Moment hierarchy for a Kitaev–Heisenberg–Γ-type model on a three-coordinated hexagonal net, K = (−1, −1), J = −0.3, Γ = 1

Spins 1/2 with Pauli matrices σ = (X, Y, Z) sit on an infinite three-coordinated hexagonal net. Its 3D cell has twelve sites (A1 to A12), and A5(−1,−1,0) is A5 shifted by (−1,−1,0) cells. Each cell's 18 bonds form two symmetry classes:
class 1, K₁ = −1: x-bonds A1–A5(−1,−1,0), A2–A6(0,−1,0), A3–A4, A7–A12, A8–A10, A9–A11 (making dimers)
class 2, K₂ = −1: y-bonds A1–A2, A3–A7, A4–A5, A6–A10, A8–A9, A11–A12(−1,0,1); z-bonds A1–A3, A2–A8, A4–A12(0,1,0), A5–A6, A7–A9(0,0,−1), A10–A11(1,1,0) (making chains)
H = Σ K σᵞᵢσᵞⱼ + J Σ σᵢ·σⱼ + Γ Σ (σᵅᵢσᵝⱼ + σᵝᵢσᵅⱼ) counts each bond once, with J = −0.3 and Γ = 1. Here γ is the bond's own axis, and α and β are the other two. Bound the ground-state energy per site, e.

Bounds and proved ranges are rounded outwards (lower ends down, upper ends up), and a tiny safety margin can shift even round values. Gaps and percentages come from the printed numbers.

Let k₁, k₂ be the means of ⟨σᵞσᵞ⟩ over each class, c₁, c₂ those of ⟨σ·σ⟩ over each class and g₁, g₂ those of ⟨σᵅσᵝ + σᵝσᵅ⟩ over each class. Then e = −0.5 k₁ − k₂ − 0.15 c₁ − 0.3 c₂ + 0.5 g₁ + g₂. A symmetry that permutes the bonds' axes permutes X, Y and Z with them, by a rotation that includes time reversal if the permutation is odd. One bond is diagonal in Bell states, with levels 1.9, 0.7, −3.3, 0.7. Term by term, e ≥ −(3/2) × 3.3 = −4.9500.

Any state bounds e from above. These repeat a unit along the given cell vectors, perhaps with commuting or disjoint gates on top, so that interval arithmetic can evaluate them on the infinite lattice.
optimized unit | repeated by | e ≤
24 unentangled spins | (1,2,0) (1,0,0) (0,0,1) | −1.6707
24 spins with 36 commuting gates exp(−iθSᶻSᶻ), one a bond, in local axes | (1,2,0) (1,0,0) (0,0,1) | −2.2889
one 14-site and one 10-site cluster | (1,2,0) (1,0,0) (0,0,1) | −2.1678
one 14-site and one 10-site cluster joined by six 4-site gates | (1,2,0) (1,0,0) (0,0,1) | −2.3621

The matrix ⟨P†Q⟩ over any list of operators is positive semidefinite in every state. A ground state averaged over symmetries keeps its energy, so entries can be equated under translations and 24 point operations, and many vanish or coincide by spin symmetries and time reversal. Optimizing over the remaining entries, or moments, is a semidefinite program, whose dual certificate is verified in interval arithmetic. The list is centred on A1, with 1 included, and reach is the sum of an operator's sites' distances from the centre, in bonds. For example, with A1, A5(−1,−1,0), A2, A3 as sites 0 to 3, the matrix's real part includes
P \ Q | X₀ | X₁ | X₂ | iZ₀Y₃ | iZ₀Z₁
X₀ | 1 | k₁ | ⟨X₀X₂⟩ | ⟨Y₀Y₃⟩ | (1/2)g₁
X₁ | k₁ | 1 | ⟨X₁X₂⟩ | 0 | (1/2)g₁
X₂ | ⟨X₀X₂⟩ | ⟨X₁X₂⟩ | 1 | 0 | 0
iZ₀Y₃ | ⟨Y₀Y₃⟩ | 0 | 0 | 1 | ⟨Z₁Y₃⟩
iZ₀Z₁ | (1/2)g₁ | (1/2)g₁ | 0 | ⟨Z₁Y₃⟩ | 1

rung | operators added (how many) | moments | e ≥ | relative gap to −2.3621 | seconds
1 | X, Y, Z to reach 1 (12); H's own bond strings to reach 1 (15) | 25 | −2.8617 | 21% | <0.1
2 | X, Y, Z to reach 2 (30) | 109 | −2.8601 | 21% | <0.1
3 | other Pauli strings on bonds to reach 3 (36) | 385 | −2.6894 | 14% | 0.1
4 | products of spins two steps apart to reach 2 (81) | 1295 | −2.6310 | 11% | 0.9
5 | three-spin products to reach 2 (81) | 1295 | −2.6155 | 11% | 2
6 | H's own bond strings to reach 3 (45); other Pauli strings on bonds to reach 5 (84); three-spin products to reach 3 (243) | 4363 | −2.5464 | 7.8% | 29
Three-spin products live on connected triples.

Starting from rung 5's −2.6155, each group of operators is either dropped or extended by one shell, and the extensions' gains were used to choose rung 6:
operators | e ≥ if dropped | next reach (how many) | moments | e ≥ if extended
X, Y, Z | −2.6563 | 3 (66) | 2525 | −2.5838
H's own bond strings | −2.6176 | 3 (45) | 2365 | −2.5888
other Pauli strings on bonds | −2.6614 | 5 (84) | 3093 | −2.5887
products of spins two steps apart | −2.6633 | not run | – | –
three-spin products | −2.6310 | 3 (243) | 2365 | −2.5487
Dropping products of spins two steps apart costs most, 0.0478 or 19% of that rung's gap. Of the extensions that were run, that of three-spin products gains most, 0.0668 or 26% of that rung's gap.

Rung 6 raises the −4.9500 found by hand to −2.5464, with a separate certificate that isn't printed. So −2.5464 ≤ e ≤ −2.3621, which is 0.6914 to 0.8757 below the unentangled state's −1.6707. Diagonalizing 12 sites with periods (1,0,0) (0,1,0) (0,0,1) gives an uncertified −2.2287, which the upper bound rules out for the infinite lattice. Minimizing and maximizing a mean under rung 5 and e ≤ −2.3621 bounds it too.
symmetry-averaged mean | rung 6, uncertified | best trial state | proved range
k₁ | 0.516 | 0.470 | 0.031 to 0.856
k₂ | 0.516 | 0.479 | 0.241 to 0.644
c₁ | 0.546 | 0.503 | not run
c₂ | 0.546 | 0.513 | not run
g₁ | −1.018 | −0.933 | not run
g₂ | −1.018 | −0.952 | −1.249 to −0.519

At other values of Γ, rung 5 and a state with commuting gates, its repeating unit and angles chosen afresh for each row, give these bounds, beside some of the rung's uncertified means:
Γ | e ≥ | e ≤ | relative gap | g₁ | g₂
0.25 | −1.4558 | −1.2502 | 16% | −0.96 | −0.96
0.5 | −1.8324 | −1.4371 | 28% | −1.03 | −1.03
0.75 | −2.2219 | −1.9448 | 14% | −1.05 | −1.05
1.25 | −3.0114 | −2.6342 | 14% | −1.06 | −1.06
1.5 | −3.4086 | −2.9800 | 14% | −1.06 | −1.06
2 | −4.2060 | −3.6730 | 15% | −1.06 | −1.06